Building the Kantorovich potential of five electrons on 9 sites of a simple cubic lattice

A finite lattice model has five electrons, at most one per site. The sites are A (0,0,0), B (1,0,0), C (0,1,0), D (1,1,0), E (0,0,1), F (1,0,1), G (0,1,1), H (1,1,1), J (2,1,1). The screened pair energy 120 exp(−r/3)/r is rounded to w = 86, 53, 39, 31, 25, 22 at squared distances r² = 1, 2, 3, 4, 5, 6. The mean occupations are ρ = A 0.6, B 0.5, C 0.5, D 0.4, E 0.9, F 0.6, G 0.6, H 0.5, J 0.4. A plan is a mixture of configurations (lists of occupied sites) with these means, and V is the least mean repulsion of any plan. No quantum state with these occupations has less.

The pair energies are
   B  C  D  E  F  G  H  J
A 86 86 53 86 53 53 39 22
B    53 86 53 86 39 53 39
C       86 53 39 86 53 25
D          39 53 53 86 53
E             86 86 53 25
F                53 86 53
G                   86 31
H                      86

Given any potential u on the sites, call a configuration's repulsion minus its sum of u its net energy. If c is the lowest of the 126 net energies, averaging gives V ≥ c + Σ u_i ρ_i. Start from the Hartree potential Σ_{j≠i} w_ij ρ_j, rounded: u = A 277, B 277, C 272, D 281, E 260, F 289, G 280, H 296, J 182. The lowest is ADFGJ, with c = 477 − 277 − 281 − 289 − 280 − 182 = −832, so V ≥ −832 + 1349.3 = 517.3.

If every lowest configuration has at most k electrons in a set S, but ρ(S) > k, raising u on S by δ gains δ(ρ(S) − k), until a fuller configuration ties. Each step scans many sets for an S with a large gain. It lists the configurations that are lowest, then one that ties with them soonest and its present net energy.
1. S = E has ρ = 0.9 but gets none from ADFGJ. BCEHJ has 1 there, at 493 − 277 − 272 − 260 − 296 − 182 = −794, so δ = 38. Now u = (277, 277, 272, 281, 298, 289, 280, 296, 182), c = −832, V ≥ 551.5.
2. S = ABEFGH has ρ = 3.7 but gets 3 from ADFGJ, BCEHJ. BCEFH has 4 there, at 615 − 277 − 272 − 298 − 289 − 296 = −817, so δ = 15. Now u = (292, 292, 272, 281, 313, 304, 295, 311, 182), c = −877, V ≥ 562.
3. S = ACEG has ρ = 2.6 but gets 2 from ADFGJ, BCEFH, BCEHJ. ADEFG has 3 there, at 615 − 292 − 281 − 313 − 304 − 295 = −870, so δ = 7. Now u = (299, 292, 279, 281, 320, 304, 302, 311, 182), c = −891, V ≥ 566.2.
4. S = ACEFGHJ has ρ = 4.1 but gets 4 from ADEFG, ADFGJ, BCEFH, BCEHJ. ACEFH has 5 there, at 634 − 299 − 279 − 320 − 304 − 311 = −879, so δ = 12. Now u = (311, 292, 291, 281, 332, 316, 314, 323, 194), c = −939, V ≥ 567.4.
5. S = ABCEFGJ has ρ = 4.1 but gets 4 from ACEFH, ADEFG, ADFGJ, BCEFH, BCEHJ. BCEGJ has 5 there, at 490 − 292 − 291 − 332 − 314 − 194 = −933, so δ = 6. Now u = (317, 298, 297, 281, 338, 322, 320, 323, 200), c = −963, V ≥ 568.
6. S = AB has ρ = 1.1 but gets 1 from ACEFH, ADEFG, ADFGJ, BCEFH, BCEGJ, BCEHJ. ABEGH has 2 there, at 634 − 317 − 298 − 338 − 320 − 323 = −962, so δ = 1. Now u = (318, 299, 297, 281, 338, 322, 320, 323, 200), c = −964, V ≥ 568.1.

The lowest configurations can now be mixed into ρ, and such a plan attains the bound:
probability | configuration | repulsion | sum of u
0.3 | ADEFG | 53 + 86 + 53 + 53 + 39 + 53 + 53 + 86 + 86 + 53 = 615 | 1579
0.2 | BCEHJ | 53 + 53 + 53 + 39 + 53 + 53 + 25 + 53 + 25 + 86 = 493 | 1457
0.1 | ABEGH | 86 + 86 + 53 + 39 + 53 + 39 + 53 + 86 + 53 + 86 = 634 | 1598
0.1 | ACEFH | 86 + 86 + 53 + 39 + 53 + 39 + 53 + 86 + 53 + 86 = 634 | 1598
0.1 | ADFGJ | 53 + 53 + 53 + 22 + 53 + 53 + 53 + 53 + 53 + 31 = 477 | 1441
0.1 | BCEFH | 53 + 53 + 86 + 53 + 53 + 39 + 53 + 86 + 53 + 86 = 615 | 1579
0.1 | BCEGJ | 53 + 53 + 39 + 39 + 53 + 86 + 25 + 86 + 25 + 31 = 490 | 1454
Hence V = 0.3·615 + 0.2·493 + 0.1·634 + 0.1·634 + 0.1·477 + 0.1·615 + 0.1·490 = 568.1, which is 106.38 below the mean field, Σ_{i<j} w_ij ρ_i ρ_j = 674.48. Relative to that 106.38, the gap was 48% initially, 16% after step 1, 1.8% after step 3 and 0.094% after step 5.

Since c doesn't depend on ρ, the same u is a tangent bound for every other density:
charge moved | tangent bound | exact | an optimal plan
0.1 from F to C | 568.1 − 0.1·25 = 565.6 | 566.2 | 0.3 ADEFG + 0.2 BCEHJ + 0.1 ABCEH + 0.1 ACEFH + 0.1 ADFGJ + 0.1 BCEGH + 0.1 BCEGJ
0.2 from A to C | 568.1 − 0.2·21 = 563.9 | 567.8 | 0.2 ADEFG + 0.2 BCEGJ + 0.1 ACEFH + 0.1 ADFGJ + 0.1 BCEFH + 0.1 BCEGH + 0.1 BCEHJ + 0.1 CDEFH
0.4 from A to B | 568.1 − 0.4·19 = 560.5 | 570.3 | 0.4 BCEFH + 0.2 BDEGJ + 0.1 ABEGH + 0.1 ADFGJ + 0.1 BCEGJ + 0.1 BDEFG
0.4 from D to G | 568.1 + 0.4·39 = 583.7 | 593.9 | 0.3 AEFGJ + 0.3 BCEGH + 0.1 ABEGH + 0.1 ACFGJ + 0.1 AEFGH + 0.1 BCEFG